Consistent marginals for the spin-½ XY comb with a field along z and a field along x

Each cell n ∈ ℤ has spins aₙ and bₙ of length ½ (ħ = 1), and

H = Σₙ [aˣₙaˣₙ₊₁ + 0.5 aʸₙaʸₙ₊₁ + 2 aˣₙbˣₙ + aʸₙbʸₙ − 0.5 (aᶻₙ + bᶻₙ) − 1.5 (aˣₙ + bˣₙ)].

Bound the ground-state energy per cell, e, by requiring a cluster's density matrix to look translation invariant.

Gaps and percentages come from the printed, rounded numbers, unless stated otherwise.

On the consecutive sites a₁, b₁, a₂, b₂, a₃ (written a₁…a₃), sharing each term equally among its copies gives

K = (1/2) (aˣ₁aˣ₂ + aˣ₂aˣ₃ + aʸ₁bʸ₁ + aʸ₂bʸ₂) + (1/4) (aʸ₁aʸ₂ + aʸ₂aʸ₃) + aˣ₁bˣ₁ + aˣ₂bˣ₂ − (1/6) (aᶻ₁ + aᶻ₂ + aᶻ₃) − (1/4) (bᶻ₁ + bᶻ₂) − (1/2) (aˣ₁ + aˣ₂ + aˣ₃) − (3/4) (bˣ₁ + bˣ₂),

whose translates add up to H. The lowest of the 32 levels of K is −1.3872. So e ≥ −1.388 (bounds are verified and rounded outwards). Averaged over translations, the true state has the same reduced density matrix (marginal) on a₁b₁a₂ and a₂b₂a₃, and minimizing ⟨K⟩ under that condition raises the bound to −1.191. To see what matters, each row below requires one more operator to have the same mean on all its copies in the cluster. Each was picked for its gain and simplicity, from up to 13 tried at that step.

operator | copies' means in the previous optimal density matrix | e ≥ | part of the full gain so far
aˣₙ | 0.43, −0.42, 0.48 | −1.210 | 90%
aᶻₙ | 0.24, 0.002, 0.31 | −1.192 | 99.5%

The multipliers of these conditions add terms that cancel between translates. Rounded, they give the certificate

K′ = 0.5 aˣ₁aˣ₂ + 0.5 aˣ₂aˣ₃ + 0.25 aʸ₁aʸ₂ + 0.25 aʸ₂aʸ₃ + aˣ₁bˣ₁ + aˣ₂bˣ₂ + 0.5 aʸ₁bʸ₁ + 0.5 aʸ₂bʸ₂ − 0.15 aᶻ₁ − 0.3 aᶻ₂ − 0.05 aᶻ₃ − 0.25 bᶻ₁ − 0.25 bᶻ₂ − 0.6 aˣ₁ − 0.75 aˣ₂ − 0.15 aˣ₃ − 0.75 bˣ₁ − 0.75 bˣ₂.

The lowest of the 32 levels of K′ is −1.1944. So e ≥ −1.195. The last row's −1.192 uses the multipliers before rounding, and the full −1.191 uses all the conditions, in separate certificates.

On b₁…a₄, equal shares give −1.432, and equal marginals on b₁…a₃ and b₂…a₄ give −1.188.

operator | copies' means in the previous optimal density matrix | e ≥ | part of the full gain so far | lost if only this row is dropped (from unrounded values)
aˣₙ | 0.45, −0.41, 0.48 | −1.255 | 73% | 72%
bˣₙ | 0.47, 0.35, 0.23 | −1.226 | 84% | 20%
bˣₙaᶻₙ₊₁ | 0.08, −0.02, 0.11 | −1.207 | 92% | 7%
bᶻₙ | 0.29, 0.18, 0.18 | −1.192 | 98% | 6%

Rounded, the multipliers of these conditions give

K″ = 0.5 aˣ₂aˣ₃ + 0.5 aˣ₃aˣ₄ + 0.25 aʸ₂aʸ₃ + 0.25 aʸ₃aʸ₄ + aˣ₂bˣ₂ + aˣ₃bˣ₃ + 0.5 aʸ₂bʸ₂ + 0.5 aʸ₃bʸ₃ − 0.16 aᶻ₂ − 0.18 aᶻ₃ − 0.16 aᶻ₄ − 0.24 bᶻ₂ − 0.26 bᶻ₃ − 0.6 aˣ₂ − 0.76 aˣ₃ − 0.14 aˣ₄ − 0.02 bˣ₁ − 0.62 bˣ₂ − 0.86 bˣ₃ + 0.08 bˣ₁aᶻ₂ − 0.28 bˣ₂aᶻ₃ + 0.2 bˣ₃aᶻ₄.

The lowest of the 64 levels of K″ is −1.1931. So e ≥ −1.194. The last row's −1.192 uses the multipliers before rounding, and the full −1.188 uses all the conditions, in separate certificates.

Matrix-product states of bond dimension χ give e ≤ −1.1608 (χ = 2), −1.1613 (χ = 4) and −1.1614 (χ = 8 to 32). The best product state found has −1.1387, so the correlation energy is about 0.0227. The table's three lower bounds impose no condition, equal means for the terms of H, and equal marginals. The gap from the third to −1.1614 is given relative to the correlation energy.

best cluster tried of each length | states | no condition | terms of H | marginals | gap | time
a₁b₁a₂ | 8 | −1.607 | −1.236 | −1.236 | 329% | 0.01 s
a₁…b₂ | 16 | −1.229 | −1.229 | −1.229 | 298% | 0.01 s
a₁…a₃ | 32 | −1.388 | −1.191 | −1.191 | 130% | 0.02 s
b₁…a₄ | 64 | −1.432 | −1.191 | −1.188 | 117% | 0.05 s
a₁…a₄ | 128 | −1.310 | −1.1712 | −1.1703 | 39% | 0.2 s
a₁…b₄ | 256 | −1.190 | −1.1697 | −1.1695 | 36% | 3 s

Hence −1.1695 ≤ e ≤ −1.1614. The lower bound comes from the marginals on a₁…b₄, by a separate certificate that is not printed. On a₁…b₄, operators outside H close 2% of the gap left at −1.1697.

uncertified mean | optimum on 5 spins | on 8 | trial state
aˣₙaˣₙ₊₁ | −0.161 | −0.141 | −0.160
aʸₙaʸₙ₊₁ | −0.131 | −0.069 | −0.056
aˣₙbˣₙ | 0.001 | 0.017 | 0.003
aʸₙbʸₙ | −0.054 | −0.043 | −0.050
aᶻₙ | 0.174 | 0.241 | 0.202
bᶻₙ | 0.203 | 0.196 | 0.201
aˣₙ | 0.064 | 0.079 | 0.065
bˣₙ | 0.418 | 0.433 | 0.420

The optimum has entropy 0.03 bits on a₁…a₃ but 0.95 on a₁b₁a₂, a drop that no translation-invariant state can have. On a₁…b₄ the drop is 0.84 bits.

With coefficient g on O = aˣₙ + bˣₙ, equal marginals within a₁…a₄ and freshly optimized trial states with χ ≤ 16 give:

g | e ≥ | e ≤ | product state | gap | ⟨O⟩ at the optimum | in the trial state
−0.375 | −0.8885 | −0.8871 | −0.8501 | 3.8% | 0.039 | 0.039
−0.75 | −0.9199 | −0.9166 | −0.8843 | 10% | 0.151 | 0.136
−1.5 | −1.1703 | −1.1614 | −1.1387 | 39% | 0.506 | 0.485
−2.25 | −1.665444 | −1.665421 | −1.659077 | 0.36% | 0.855 | 0.854
−3 | −2.346715 | −2.346681 | −2.336128 | 0.32% | 0.944 | 0.944